16 quantum particles joined as a ladder with eight rungs: bounds from springs

16 distinguishable particles of mass 1 move in the one-dimensional continuum at zero total momentum. They are bonded along 1–2, 1–9, 2–3, 2–10, 3–4, 3–11, 4–5, 4–12, 5–6, 5–13, 6–7, 6–14, 7–8, 7–15, 8–16, 9–10, 10–11, 11–12, 12–13, 13–14, 14–15, 15–16, and H = Σpᵢ²/2mᵢ + Σ_bonds v(r), with ħ = 1. Bound the ground-state energy E for v = √r and v = r.

Bounds are rounded outwards (lower ones down, upper ones up), and the constants in their formulas in the safe direction. Percentages come from the printed numbers.

If the kinetic energy is at least Σap², with each p conjugate to its bond, then E is at least the sum of the lowest levels e(a) of ap² + v. The naive split divides each particle's 1/2m equally among its bonds. Any springs kr²/2 on the bonds give a split that wastes nothing: if their ground state has ⟨r²⟩ = (1/2)D on a bond, then a = kD²/2 and p = Σₗ⟨rₗ·r⟩pₗ/⟨r²⟩ (optimized Hall–Post). In the tables D, a and e are rounded down in turn, and sums count each bond of a row. For k = 1 the normal modes' z = ω² are 0.152, 0.586, 1.23, 2, 2, 2.15, 2.59, 2.77, 3.23, 3.41, 3.85, 4, 4.77, 5.41, 5.85, so Σω = ΣD ≈ 24.37.
bonds | naive a | D | a
1–2, 7–8, 9–10, 15–16 | 1/4 + 1/6 = 5/12 | 1.15803 | 0.67051
1–9, 8–16 | 1/4 + 1/4 = 1/2 | 1.19726 | 0.71671
2–3, 6–7, 10–11, 14–15 | 1/6 + 1/6 = 1/3 | 1.10396 | 0.60936
2–10, 7–15 | 1/6 + 1/6 = 1/3 | 1.06107 | 0.56293
3–4, 5–6, 11–12, 13–14 | 1/6 + 1/6 = 1/3 | 1.09786 | 0.60264
3–11, 6–14 | 1/6 + 1/6 = 1/3 | 1.05501 | 0.55652
4–5, 12–13 | 1/6 + 1/6 = 1/3 | 1.09675 | 0.60143
4–12, 5–13 | 1/6 + 1/6 = 1/3 | 1.05467 | 0.55616

For v = √r, scaling gives e(a) ≥ 1.05961 a^(1/5). The best springs obey k ∝ 1/D^(3/4), solved by iteration (0.3 s) and rounded.
bond | naive e | e at k = 1 | tuned k | D | a | e
1–2 (×4) | 0.889 | 0.97819 | 0.9 | 1.21642 | 0.66585 | 0.97683
1–9 (×2) | 0.922 | 0.99132 | 0.87 | 1.27481 | 0.70693 | 0.98860
2–3 (×4) | 0.850 | 0.95966 | 0.96 | 1.12524 | 0.60775 | 0.95915
2–10 (×2) | 0.850 | 0.94457 | 0.99 | 1.08021 | 0.57759 | 0.94944
3–4 (×4) | 0.850 | 0.95754 | 0.96 | 1.11613 | 0.59795 | 0.95604
3–11 (×2) | 0.850 | 0.94241 | 1 | 1.06355 | 0.56556 | 0.94545
4–5 (×2) | 0.850 | 0.95715 | 0.97 | 1.11128 | 0.59894 | 0.95636
4–12 (×2) | 0.850 | 0.94229 | 1 | 1.06182 | 0.56373 | 0.94484
Summing over bonds gives E ≥ 19.000 (naive), 21.13704 (k = 1) and 21.13746 (tuned k). Parabolas α + 0.706 kr²/2 that touch v lie above it, so envelope theory gives Σα + (1/2)Σω ≤ 14.959 + 11.875 × √0.706, and E ≤ 24.937. A Gaussian with variances sD has ⟨H⟩ ≤ 2.9688/s + 18.673 s^(1/4), so E ≤ 21.322 at s = 0.696. Write it as exp(−ρ²/4s). Any function of this hyperradius ρ sees at most −0.79168∇² + 9.6090 √ρ in 15 dimensions, the operator that reproduces those terms, so E ≤ 21.298.
Thus 21.13746 ≤ E ≤ 21.298. Relative to the best upper bound, the three splits fall short by 11%, 0.76% and 0.75%, and the envelope misses by 17%. Tuning the springs closes under 1% of the gap left at k = 1.

For v = r, scaling gives e(a) ≥ 1.01879 a^(1/3). The best springs obey k ∝ 1/√D, solved by iteration (0.3 s) and rounded.
bond | naive e | e at k = 1 | tuned k | D | a | e
1–2 (×4) | 0.760 | 0.89170 | 0.94 | 1.19244 | 0.66829 | 0.89071
1–9 (×2) | 0.808 | 0.91172 | 0.92 | 1.24308 | 0.71081 | 0.90922
2–3 (×4) | 0.706 | 0.86372 | 0.97 | 1.11905 | 0.60735 | 0.86277
2–10 (×2) | 0.706 | 0.84120 | 0.99 | 1.07433 | 0.57132 | 0.84536
3–4 (×4) | 0.706 | 0.86053 | 0.98 | 1.10742 | 0.60092 | 0.85971
3–11 (×2) | 0.706 | 0.83800 | 1 | 1.06036 | 0.56218 | 0.84083
4–5 (×2) | 0.706 | 0.85996 | 0.98 | 1.10592 | 0.59929 | 0.85894
4–12 (×2) | 0.706 | 0.83782 | 1 | 1.05875 | 0.56047 | 0.83997
Summing over bonds gives E ≥ 15.952 (naive), 19.04120 (k = 1) and 19.04140 (tuned k). Parabolas α + 1.53 kr²/2 that touch v lie above it, so envelope theory gives Σα + (1/2)Σω ≤ 7.417 + 11.994 × √1.53, and E ≤ 22.253. A Gaussian with variances sD has ⟨H⟩ ≤ 2.9984/s + 18.617 √s, so E ≤ 19.143 at s = 0.47. Functions of its hyperradius see at most −0.79958∇² + 4.8877 ρ in 15 dimensions, so E ≤ 19.129.
Thus 19.04140 ≤ E ≤ 19.129. Relative to the best upper bound, the three splits fall short by 17%, 0.46% and 0.46%, and the envelope misses by 16%. Tuning the springs closes under 1% of the gap left at k = 1.